A pentagon in the magnetic field B = 1.2

The vertices are (0, 0), (6, 0), (6, 2), (1, 3) and (0, 1). Bound the lowest eigenvalue λ₁ of the continuum (−i∇ − A)², with curl A = B and hard walls.

Bounds, including that on |A|, are rounded outwards (lower ones down, upper ones up). Percentages come from the printed bounds.

The flux is 1.2×14.5/2π = 2.77 quanta. Take A = B(−0.8y + 1.1, 0.2x − 0.5).

corner | A/B | squared
(0, 0) | (1.1, −0.5) | 1.46
(6, 0) | (1.1, 0.7) | 1.7
(6, 2) | (−0.5, 0.7) | 0.74
(1, 3) | (−1.3, −0.3) | 1.78
(0, 1) | (0.3, −0.5) | 0.34

So |A| ≤ 1.34B, and by the triangle inequality no √λₙ moves faster than 1.34 per unit of B. If the bound so carried for level n exceeds Ritz value n − 1, Lehmann–Goerisch restores tight lower bounds below n. Each step thus spends at least one level. At B = 0, where Lehmann–Goerisch starts the chain from Liu's bound on a higher level, 1.7959 ≤ λ₁ ≤ 1.7960. Each row carries one bound to the next field, checks it against the Ritz value below it, and encloses λ₁ there.

at the old B | new B | carried bound | Ritz | λ₁
λ₁₇ ≥ 19.39 | 0.1 | (√19.39 − 0.134)² ≥ 18.22 | λ₁₆ ≤ 17.97 | 1.797 to 1.798
λ₁₆ ≥ 17.86 | 0.17 | (√17.86 − 0.0938)² ≥ 17.07 | λ₁₅ ≤ 16.91 | 1.801 to 1.802
λ₁₅ ≥ 16.81 | 0.22 | (√16.81 − 0.067)² ≥ 16.26 | λ₁₄ ≤ 16.06 | 1.804 to 1.805
λ₁₄ ≥ 15.95 | 0.3 | (√15.95 − 0.1072)² ≥ 15.10 | λ₁₃ ≤ 15.02 | 1.811 to 1.812
λ₁₃ ≥ 14.91 | 0.39 | (√14.91 − 0.1206)² ≥ 13.99 | λ₁₂ ≤ 13.93 | 1.822 to 1.823
λ₁₂ ≥ 13.82 | 0.5 | (√13.82 − 0.1474)² ≥ 12.74 | λ₁₁ ≤ 12.61 | 1.839 to 1.840
λ₁₁ ≥ 12.58 | 0.53 | (√12.58 − 0.0402)² ≥ 12.29 | λ₁₀ ≤ 12.22 | 1.845 to 1.846
λ₁₀ ≥ 12.16 | 0.64 | (√12.16 − 0.1474)² ≥ 11.15 | λ₉ ≤ 11.04 | 1.867 to 1.868
λ₉ ≥ 11.00 | 0.78 | (√11.00 − 0.1876)² ≥ 9.790 | λ₈ ≤ 9.728 | 1.902 to 1.903
λ₈ ≥ 9.707 | 0.91 | (√9.707 − 0.1742)² ≥ 8.651 | λ₇ ≤ 8.540 | 1.939 to 1.941
λ₇ ≥ 8.530 | 1 | (√8.530 − 0.1206)² ≥ 7.840 | λ₆ ≤ 7.746 | 1.969 to 1.970
λ₆ ≥ 7.733 | 1.13 | (√7.733 − 0.1742)² ≥ 6.794 | λ₅ ≤ 6.704 | 2.016 to 2.017
λ₅ ≥ 6.700 | 1.2 | (√6.700 − 0.0938)² ≥ 6.223 | λ₄ ≤ 5.681 | 2.04414 to 2.04416

After 13 steps with 621 quintic functions (3.7 s), 2.04414 ≤ λ₁ ≤ 2.04416, a width of 0.0081% of the magnetic shift, which is about 2.04416 − 1.7959 = 0.24826. Also 2.885 ≤ λ₂ ≤ 2.886 and 4.108 ≤ λ₃ ≤ 4.109. The Landau bound λ₁ ≥ B reaches 59% of λ₁, and the diamagnetic bound, which is the field-free 1.7959, reaches 88%. Uncertified, the field-free state has the position covariance C ≈ [0.926, −0.050; −0.050, 0.232], so its shift B² det C/tr C ≈ 0.264 in the best linear gauge is 1.06 times the true one.